Casimir inequalities for a spin-½ Heisenberg strip with four sites, one pentagon and one pendant spin per cell

Each cell n ∈ ℤ has spins aₙ, bₙ, cₙ and dₙ of length ½ (ħ = 1), and

H = Σₙ [aₙ·bₙ + aₙ·dₙ + dₙ·aₙ₊₁ + bₙ·cₙ + bₙ·bₙ₊₁].

Bound the ground-state energy per cell, e, in exact rationals by adding angular momenta.

Bounds and percentage ranges are rounded outwards (lower ends down, upper ends up). The gap and percentages come from the printed bounds.

Averaged over n, let x = ⟨aₙ·bₙ⟩, y = ⟨aₙ·dₙ + dₙ·aₙ₊₁⟩/2, z = ⟨bₙ·cₙ⟩ and u = ⟨bₙ·bₙ₊₁⟩, so that e = x + 2y + z + u. A block here is two groups of spins, with one coupling inside each and one between them. The pairs in a group of total length A add up to [A(A + 1) − Σs(s + 1)]/2, and groups of lengths A ≥ B have a scalar product in [−B(A + 1), AB]. A block's lowest level, averaged over its images under the lattice's symmetries, is a linear inequality on the means, and a linear program combines these.

Single bonds give x ≥ −3/4, y ≥ −3/4, z ≥ −3/4 and u ≥ −3/4, so e ≥ −3/4 − 3/2 − 3/4 − 3/4 = −15/4 = −3.75.

Blocks of three spins:
- a₂·(d₁ + b₂) ≥ −½×(1 + 1), so x + y ≥ −1 (the last optimum had −3/2).
- d₁·(a₁ + a₂) ≥ −½×(1 + 1), so y ≥ −1/2 (was −3/4).
- b₁·(c₁ + b₂) ≥ −½×(1 + 1), so z + u ≥ −1 (was −3/2).
Then e = (x + y) + y + (z + u) ≥ −1 − 1/2 − 1 = −5/2 = −2.5. An optimal point is x = −1/2, y = −1/2, z = −1/2, u = −1/2.

Blocks of four spins:
- a₂·(d₁ + b₂ + d₂) ≥ −½×(3/2 + 1), so x + 2y ≥ −5/4 (was −3/2).
Then e = (x + 2y) + (z + u) ≥ −5/4 − 1 = −9/4 = −2.25. An optimal point is x = −1/4, y = −1/2, z = −3/4, u = −1/4. Such blocks of five or six gain nothing in x, y, z and u alone.

Bring in the uncoupled p = ⟨aₙ·cₙ⟩, q = ⟨aₙ·bₙ₊₁ + bₙ·aₙ₊₁⟩/2, r = ⟨bₙ·cₙ₊₁ + cₙ·bₙ₊₁⟩/2 and t = ⟨aₙ·aₙ₊₁⟩, which must cancel in the end:
- With a₁ + c₁ + b₂ of length ½ or 3/2, 3 b₁·(a₁ + c₁ + b₂) + a₁·c₁ + a₁·b₂ + c₁·b₂ is at least −9/4 − 3/4 = −3 or −15/4 + 3/4 = −3, so 3x + 3z + 3u + p + q + r ≥ −3.
- With a₁ + b₁ of length 0 or 1, −2 a₂·(a₁ + b₁) + a₁·b₁ is at least 0 − 3/4 = −3/4 or −1 + 1/4 = −3/4, so x − 2q − 2t ≥ −3/4.
- (a₁ + d₁ + a₂)² ≥ 3/4 (spin ½ or more) puts its three pairs' sum at or above (3/4 − 3×3/4)/2, so 2y + t ≥ −3/4.
- With a₁ + b₂ of length 0 or 1, −2 c₁·(a₁ + b₂) + a₁·b₂ is at least 0 − 3/4 = −3/4 or −1 + 1/4 = −3/4, so −2p + q − 2r ≥ −3/4.
Then e = (4/15)(3x + 3z + 3u + p + q + r) + (1/5)(x − 2q − 2t) + (6/5)y + (2/5)(2y + t) + (1/5)(z + u) + (2/15)(−2p + q − 2r) ≥ −4/5 − 3/20 − 3/5 − 3/10 − 1/5 − 1/10 = −43/20 = −2.15. An optimal point is x = −3/20, y = −1/2, z = −3/4, u = −1/4, p = 3/20, q = 1/20, r = 1/4, t = 1/4.

All two-group blocks of up to six among nine consecutive spins (ordered a₁, b₁, c₁, d₁, a₂, …), with 23 unknowns, give e ≥ −2.0845 from 22 inequalities, a separate certificate that is not printed. The uncoupled p, q, r and t were picked with hindsight, by trying subsets of the means in this program's certificate.

From above, take products of blocks in which two groups at full length are coupled to their least total spin. The projection theorem gives the moments, and a bond between blocks has their product. Periods of 1 and 2 cells were searched.
- Single spins, repeated every two cells: point a₁, c₁, a₂, b₂ up and b₁, d₁, c₂, d₂ down. Then x = (−1/4 + 1/4)/2 = 0, y = −1/4, z = −1/4 and u = −1/4, so e ≤ −1.
- Pairs, repeated every cell: couple b₁ with c₁ to a singlet, so that ⟨b₁·c₁⟩ = −3/4; likewise d₁ with a₂. Then x = 0, y = (−3/4 + 0)/2 = −3/8, z = −3/4 and u = 0, so e ≤ −3/2 = −1.5.
- Up to five spins: nothing lower was found.

Numerically, weighted clusters of 13 spins certify e ≥ −1.876 (0.4 s for the best cluster tried), and a matrix-product state of bond dimension 32 certifies e ≤ −1.823 (1 s). The gap between the rational bounds −2.0845 (from all two-group blocks) and −3/2 is 0.585, about 32% of |e| ≈ 1.823. By the numerical bounds, the rational lower bound's own error is 35 to 45% of that gap.

The matrix-product state has x = −0.175, y = −0.420, z = −0.624, u = −0.184, p = 0.138, q = 0.0002, r = 0.141 and t = 0.155 (uncertified). Its excess over −43/20 is the sum of each inequality's slack times its multiplier:

inequality | slack | multiplier | product
3x + 3z + 3u + p + q + r ≥ −3 | 0.330 | 4/15 | 0.088
x − 2q − 2t ≥ −3/4 | 0.265 | 1/5 | 0.053
y ≥ −1/2 | 0.080 | 6/5 | 0.096
2y + t ≥ −3/4 | 0.065 | 2/5 | 0.026
z + u ≥ −1 | 0.192 | 1/5 | 0.038
−2p + q − 2r ≥ −3/4 | 0.192 | 2/15 | 0.026

These products, from the rounded means, add up to 0.327.

With coupling J on the u bonds, e = x + 2y + z + Ju. Keep to coupled pairs. Other blocks then matter too:
- b₂·(b₁ + c₂ + b₃) ≥ −½×(3/2 + 1), so z + 2u ≥ −5/4.
- b₂·(b₁ + b₃) ≥ −½×(1 + 1), so u ≥ −1/2.

J | optimal x, y, z, u | e ≥
0 to 2 | −1/4, −1/2, −3/4, −1/4 | −2 − (1/4)J
2 to 4 | −1/4, −1/2, −1/4, −1/2 | −3/2 − (1/2)J